Two qubits with Heisenberg exchange, and one mode with anisotropic coupling

With Pauli matrices X, Y, Z and an untruncated oscillator a, in units of a's quantum,
H = 1.5(Z₁ + Z₂) + 0.5(X₁X₂ + Y₁Y₂ + Z₁Z₂) + a†a + [(0.5(X₁ + X₂) + 0.25i(Y₁ + Y₂))a† + h.c.].
Bound the ground energy E from below, by sums of squares and by constraints on the ground state's moments.

Bounds are rounded outwards (lower ones down, upper ones up). Gaps and percentages come from the printed numbers, unless stated otherwise.

H is real and commutes with Z₁Z₂(−1)^(a†a) and the relabelling (2 → 1, 1 → 2). A Ritz state with up to 8 quanta gives E ≤ −2.79366453, which is S ≈ 0.294 below the uncoupled level at −2.500. Dropping the square A†A with A = 0.5(X₁ + X₂) + 0.25i(Y₁ + Y₂) + a leaves −0.625 + 1.75(Z₁ + Z₂) + 0.375Y₁Y₂ + 0.5Z₁Z₂, so E ≥ −3.6451, a gap of 2.9 S.

Any other squares A†A may be dropped too, if what remains acts on the qubits alone. Letting A combine a, a† and qubit operators of the same symmetry gives −2.8092, closing 98% of that gap. Further terms in A, the best pair first, with the runners-up in brackets:
X₁X₂a and X₁X₂a†: −2.7954, 99.8% closed (in their place, the pair with Z₁Z₂a would reach about −2.7960 and that with Y₁Y₂a −2.7975).

Pruned and rounded, such a certificate is H = R + Σ Qᵢⱼvᵢ†vⱼ, with Q positive semidefinite and given by its lower triangle:
v = (X₁ + X₂, i(Y₁ + Y₂), X₁Z₂ + Z₁X₂, a, a†, X₁X₂a),
Q = [0.463; −0.391, 0.368; 0.038, −0.032, 0.006; 0.095, −0.021, −0.014, 0.386; 0.311, −0.292, 0.027, 0, 0.234; 0.094, 0.013, 0.021, 0, 0, 0.38].
Expanding reproduces H's terms with oscillators, here up to adjoints and relabelling:
X₁a: 0.095 + 0.311 + 0.094 = 0.5
iY₁a: 0.021 − 0.292 + 0.021 = −0.25
a†a: 0.386 + 0.234 + 0.38 = 1
X₁Z₂a: −0.013 − 0.014 + 0.027 = 0
What remains is R = −1.908 + 0.642(Z₁ + Z₂) − 0.298X₁X₂ − 0.248Y₁Y₂ + 0.372Z₁Z₂, whose lowest eigenvalue gives E ≥ −2.826. This short version closes 96% of the first gap.

Allowing every A that is linear in the oscillator is the same as minimizing ⟨H⟩ over moments of degree 2 with all ⟨A†A⟩ ≥ 0, and gives −2.793708. An eigenstate also has ⟨[H, O]⟩ = 0, which that optimum violates. Of the most violated cases, these four gain most, with shares from unrounded bounds:
[H, X₁a] = −0.5 + 0.25Z₁ − 0.5X₁X₂ − 0.25iX₁Y₂ − X₁a + 3iY₁a + i(Y₁Z₂a − Z₁Y₂a) − 0.5(Z₁a² − Z₁a†a) has the mean 5.3e-4. Imposed alone, it closes under 1% of what is left.
[H, iY₁Z₂a] = 0.25Z₂ − 0.25iY₁X₂ + 0.5(Y₁Y₂ − Z₁Z₂) + X₁a − X₂a + 3X₁Z₂a − iY₁Z₂a + 0.5i(Y₁X₂a² − Y₁X₂a†a) + Y₁Y₂a² + Y₁Y₂a†a − Z₁Z₂a² − Z₁Z₂a†a has the mean 5.3e-4. Imposed alone, it closes under 1% of what is left.
[H, X₁Z₂a] = −0.5Z₂ − 0.25(X₁X₂ − Z₁Z₂) − 0.5iX₁Y₂ + i(Y₁a − Y₂a) − X₁Z₂a + 3iY₁Z₂a + 0.5(X₁X₂a² − X₁X₂a†a − Z₁Z₂a² + Z₁Z₂a†a) − i(X₁Y₂a² + X₁Y₂a†a) has the mean 2.7e-4. Imposed alone, it closes under 1% of what is left.
[H, iY₁a] = 0.25 − 0.5Z₁ − 0.5iY₁X₂ + 0.25Y₁Y₂ + 3X₁a − iY₁a + X₁Z₂a − Z₁X₂a − Z₁a² − Z₁a†a has the mean 2.7e-4. Imposed alone, it closes under 1% of what is left.
A ground state has ⟨O†[H, O]⟩ ≥ 0 as well, since O cannot lower its energy. One case limits the fourth moment:
O = a²: ⟨X₁a†²a + X₂a†²a + 0.5i(Y₁a†²a + Y₂a†²a) + 2a†²a²⟩ ≤ 0.

In the table O runs over the products whose commutator fits the degree, and ⟨Oᵢ†[H, Oⱼ]⟩ is a positive matrix.
constraints | moments | lower bound | gap/S | time
degree 2: squares | 19 | −2.793708 | 1.5e-4 | 10 ms
and [H, O] | 19 | −2.793682 | 5.9e-5 | 10 ms
and O†[H, O] | 19 | −2.793682 | 5.9e-5 | 30 ms
degree 4: squares alone | 44 | −2.793708 | 1.5e-4 | 30 ms
and O†[H, O] for O = a² | 44 | −2.7936724 | 2.7e-5 | 30 ms
and [H, O] | 44 | −2.7936678 | 1.1e-5 | 30 ms
and O†[H, O] | 44 | −2.79366459* | 2.0e-7 | 70 ms
*Proved, but the solver was too inaccurate to tell whether these constraints give more.
Squares of degree 4 alone gain nothing, as their quartic terms cannot cancel. The solver's residuals are bounded with the ground state's ‖aᵏψ‖ ≤ 1.5ᵏ, which follows from taking those powers for O. Maximizing ⟨H⟩ under the last row's constraints gives E ≤ −2.7936645 with no trial state.

With ⟨H⟩ held below the Ritz bound, the sixth row encloses these moments of the equal mixture of ground states:
moment | first row's optimum (uncertified) | proved
⟨Z₁⟩ | −0.923 | [−0.9229, −0.9228]
⟨X₁X₂⟩ | 0.109 | [0.1086, 0.1087]
⟨Y₁Y₂⟩ | 0.034 | [0.0343, 0.0344]
⟨Z₁Z₂⟩ | 0.857 | [0.8570, 0.8571]
⟨X₁a⟩ | −0.225 | [−0.2244, −0.2243]
⟨iY₁a⟩ | 0.169 | [0.1694, 0.1695]
⟨a²⟩ | 0.140 | [0.1395, 0.1396]
⟨a†a⟩ | 0.093 | [0.0931, 0.0932]